A moment bootstrap for the spinless model with two repulsions on the chain at n = 3/8

Spinless fermions move on an infinite one-dimensional lattice. The bonds are of two types:
  α: j–(j+1), with t = 1, V = 2
  β (farther pairs): j–(j+2), with t = 0, V = 1.5
Each site has four bonds.

  H = Σ_bonds [−t T_ij + V n_i n_j],

with T_ij = c†_i c_j + h.c. and n_i = c†_i c_i. There are n = 3/8 fermions per site, and e is the ground-state energy per site. Which families of operators raise the lower bound on e most?

Bounds on e are rounded outwards (lower ones down, upper ones up), and a tiny safety margin can shift even round values. Gaps and percentages come from the rounded bounds.

For any operators O_a, the matrix ⟨O_a† O_b⟩ is positive semidefinite. The expectation values (moments) of a ground state averaged over the symmetries of H obey this. So the least energy of all symmetric moments that do, and that have the given density, is a lower bound, which a sum of squares certifies. The equation of motion
  [c_2, H] = −[c_1 + c_3] + 1.5 [n_0 + n_4] c_2 + 2 [n_1 + n_3] c_2
suggests which O to try.

Positive density matrices on single bonds, kept throughout, give e ≥ −0.75001. At that optimum the amplitudes g = ⟨c†_i c_j⟩ around a site have Σg² = 2 × 0.375² + 2 × 0.000² ≈ 0.281, above Pauli's limit ⟨n⟩(1 − ⟨n⟩) = 0.375 × 0.625 ≈ 0.234. Operators are taken from windows: those of radius 0 to 7, counted in bonds, around the sites 0 2 hold 2, 7, 11, 15, 19, 23, 27 and 31 sites. Taking as O every c_i and c†_i in the largest window gives −0.58911. With windows of radius 0, 1, 2, 3, 5 and 7 this bound is −0.75001, −0.60356, −0.59567, −0.59196, −0.58985 and −0.58911.

Upper bounds come from trial states. Uncorrelated sites, filled at random, have energy 63/128. A Hartree–Fock state with about equal densities on all sites gives e ≤ −0.28793. Matrix-product states of bond dimension 16, 40 and 100 give e ≤ −0.31229, −0.31241 and −0.31242. A gap is the distance from a lower bound to −0.31242, relative to the energy 63/128 + 0.31242 ≈ 0.80461 gained over the uncorrelated sites.

Each round now tries every remaining family and keeps the best. One-site operators fill the window of radius 6, and the others that of radius 5, which has 43 bonds. Here a pair i, j is a bond; a triple i, j, k is any three connected sites; l is two bonds from i; ñ_i = n_i − ½. Adjoints are included. The 6-site ρ is the density matrix of the sites 0 1 2 3 4 5. A ground state also has ⟨[H, O]⟩ = 0, which is tried for number-conserving O of low degree whose equation needs no new moments. Each entry is the rise of the rounded lower bound, in percent of the distance 0.27669 from −0.58911 to the upper bound, and 0 stands for anything under 0.05.
family | new moments at first | round 1 | round 2 | round 3 | round 4
{n_i, c†_i c_j} | 187 | 94.1 | kept | kept | kept
c_i c_j | 62 | 75.0 | 0.2 | 0 | 0
ñ_i c_j | 293 | 90.9 | 0.5 | 0.1 | 0
c_i c_j c_k | 229 | 45.2 | 0.7 | 0 | 0
c†_i c_l | 109 | 0 | 1.7 | 0.2 | 0.2
c_i c_l | 58 | 0 | 0 | 0 | 0
6-site ρ | 199 | 92.0 | 3.4 | kept | kept
⟨[H, O]⟩ = 0 | 0 | no equations | no equations | 0.2 | kept
Once {n_i, c†_i c_j} is in, the gain from c†_i c_l grows from 0% to 1.7%. Most of what ñ_i c_j offered in round 1 is also supplied by {n_i, c†_i c_j}. Most of what 6-site ρ offered in round 1 is also supplied by {n_i, c†_i c_j}.

In the ladder each row adds to those above it. The last columns are some uncertified means at one optimum. Sums and limits use their unrounded values.
added | moments | largest matrix | seconds for this solve alone | lower bound | gap | T_ij on α | n_i n_j on α | n_i n_j on β | Σg² | Pauli's limit
bonds only | 5 | 2 | <0.1 | −0.75001 | 54% | 0.750 | 0.000 | 0.000 | 0.281 | 0.234
c_i | 33 | 31 | <0.1 | −0.58911 | 34% | 0.589 | 0.000 | 0.000 | 0.199 | 0.234
{n_i, c†_i c_j} | 220 | 114 | 0.4 | −0.32879 | 2.0% | 0.558 | 0.044 | 0.095 | 0.176 | 0.234
6-site ρ | 393 | 114 | 0.5 | −0.31945 | 0.87% | 0.568 | 0.042 | 0.110 | 0.183 | 0.234
⟨[H, O]⟩ = 0 | 393 | 114 | 0.4 | −0.31887 | 0.80% | 0.572 | 0.041 | 0.114 | 0.185 | 0.234
c†_i c_l | 662 | 192 | 2 | −0.31843 | 0.75% | 0.571 | 0.041 | 0.114 | 0.185 | 0.234
all the others at once | 1243 | 192 | 4 | −0.31829 | 0.73% | 0.571 | 0.041 | 0.114 | 0.184 | 0.234

From the bound −0.31843 after round 4, leaving out {n_i, c†_i c_j} costs 0.01491; 6-site ρ costs 0.00557; ⟨[H, O]⟩ = 0 costs 0.00057; c†_i c_l costs 0.00044; c_i costs next to nothing.

The gap 0.00587 of the best bound splits among the terms of H by the difference of their uncertified means:
term | coefficient per site | mean in the bound | in the best trial state | part of the gap
T_ij on α bonds | −1 | 0.57069 | 0.56830 | 0.0024
n_i n_j on α bonds | 2 | 0.04096 | 0.04164 | 0.0014
n_i n_j on β bonds | 1.5 | 0.11366 | 0.11506 | 0.0021

Result: −0.31829 ≤ e ≤ −0.31242, a gap of 0.73%. The best mean-field energy found, −0.28793, is too high by 0.02449 to 0.03036.